A strict-correlation bound on the ground state of three electrons hopping on 8 sites of a simple cubic lattice

A finite lattice model has three spin-polarized electrons, at most one per site. The sites are A (1,0,0), B (1,0,1), C (2,0,1), D (2,1,1), E (2,0,2), F (0,1,2), G (1,1,2), H (2,1,2). The softened Coulomb pair energy 120/√(r² + 2) is rounded to w = 69, 60, 54, 49, 45, 42 at squared distances r² = 1, 2, 3, 4, 5, 6. A neutralizing background, −(3/8)Σ_j w_ij, gives the rounded site energies v = A −134, B −160, C −159, D −156, E −153, F −130, G −156, H −155. With n_i counting the particles on site i, the Hamiltonian is Ĥ = T + Σ v_i n_i + W, where W is the total repulsion and T hops with amplitude −t = −15 along the bonds AB, BC, CD, CE, DH, EH, FG, GH. E₀ is its lowest eigenvalue.

Bounds are rounded outwards (lower ones down, upper ones up). Gaps come from the printed numbers.

The pair energies are
   B  C  D  E  F  G  H
A 69 60 54 45 42 45 42
B    69 60 60 54 60 54
C       69 69 42 54 60
D          60 45 60 69
E             45 60 69
F                69 49
G                   69

Upper bounds. Without hopping, a best configuration (list of occupied sites) is AEG, with repulsion 45 + 45 + 60 = 150 and site energy −443, so E₀ ≤ −293. A trial vector from diagonalizing 56 states gives E₀ ≤ −355.941, with ⟨n⟩ = A 0.35, B 0.53, C 0.37, D 0.26, E 0.25, F 0.32, G 0.56, H 0.37 (rounding makes them total 3.01). Gaps are relative to the 62.941 that hopping gains.

Lower bounds. For any potential u, Ĥ = (T + Σ (v_i + u_i) n_i) + (W − Σ u_i n_i). The first part describes free fermions, and is at least the sum of its lowest filled levels, which are rounded down here. The second is classical, and is at least its minimum over the 56 configurations.
1. Take u = 0. The filled levels sum to −190.353 − 175.397 − 163.030 = −528.780. The classical minimum is 132, at AEF. So E₀ ≥ −396.780 (gap 65%).
2. Take u = −v, which leaves bare hopping. The filled levels sum to −34.324 − 21.214 − 13.111 = −68.649. The classical minimum is 150 − 443 = −293, at AEG (tied with CFH). So E₀ ≥ −361.649 (gap 9.1%).
3. Take the mean field of the trial occupations, Σ_{j≠i} w_ij ⟨n_j⟩, rounded and shifted: u = (0, 13, 21, 27, 24, 1, 8, 17). The filled levels sum to −171.473 − 163.436 − 151.054 = −485.963. The classical minimum is 150 − 52 = 98, at DEF. So E₀ ≥ −387.963 (gap 51%).
4. Maximize over u, which is Kohn–Sham theory with the strictly correlated functional, and round: u = (7, 32, 26, 23, 18, 0, 21, 21). The filled levels sum to −167.751 − 152.993 − 143.338 = −464.082. The classical minimum is 150 − 46 = 104, at AEG (tied with BCG, BCH, BDF, BDG, BFH and CFH). So E₀ ≥ −360.082 (gap 6.6%).

Before u is rounded, mixtures of the free ground states and of the classical minima share one density, A 0.29, B 0.49, C 0.40, D 0.23, E 0.29, F 0.33, G 0.56, H 0.41 (uncertified). The determinant of the filled levels is itself a trial state, with energy at most −355.1. The gap of 4.141 has two sources: the trial vector lies 0.591 above step 4's sum of levels and 3.550 above its classical minimum. Eight of the vector's likeliest configurations are
configuration | repulsion W | Σu | W − Σu above its minimum | probability
BDG | 60 + 60 + 60 = 180 | 76 | 0 | 0.080
BCG | 69 + 60 + 54 = 183 | 79 | 0 | 0.072
BEG | 60 + 60 + 60 = 180 | 71 | 5 | 0.072
BGH | 60 + 54 + 69 = 183 | 74 | 5 | 0.063
ACG | 60 + 45 + 54 = 159 | 54 | 1 | 0.061
AEG | 45 + 45 + 60 = 150 | 46 | 0 | 0.054
BFH | 54 + 54 + 49 = 157 | 53 | 0 | 0.053
ADG | 54 + 45 + 60 = 159 | 51 | 4 | 0.044

Changing the hopping, with u optimized anew and each gap relative to that hopping's gain:
t | E₀ ≥, with u = 0 | E₀ ≥, best u | E₀ ≤ | gap
1 | −344.5 | −297.09 | −294.49 | 174%
5 | −357.1 | −314.90 | −310.87 | 23%
15 | −396.8 | −360.082 | −355.941 | 6.6%
50 | −551.9 | −519.86 | −515.76 | 1.8%
100 | −779.3 | −748.61 | −744.49 | 0.91%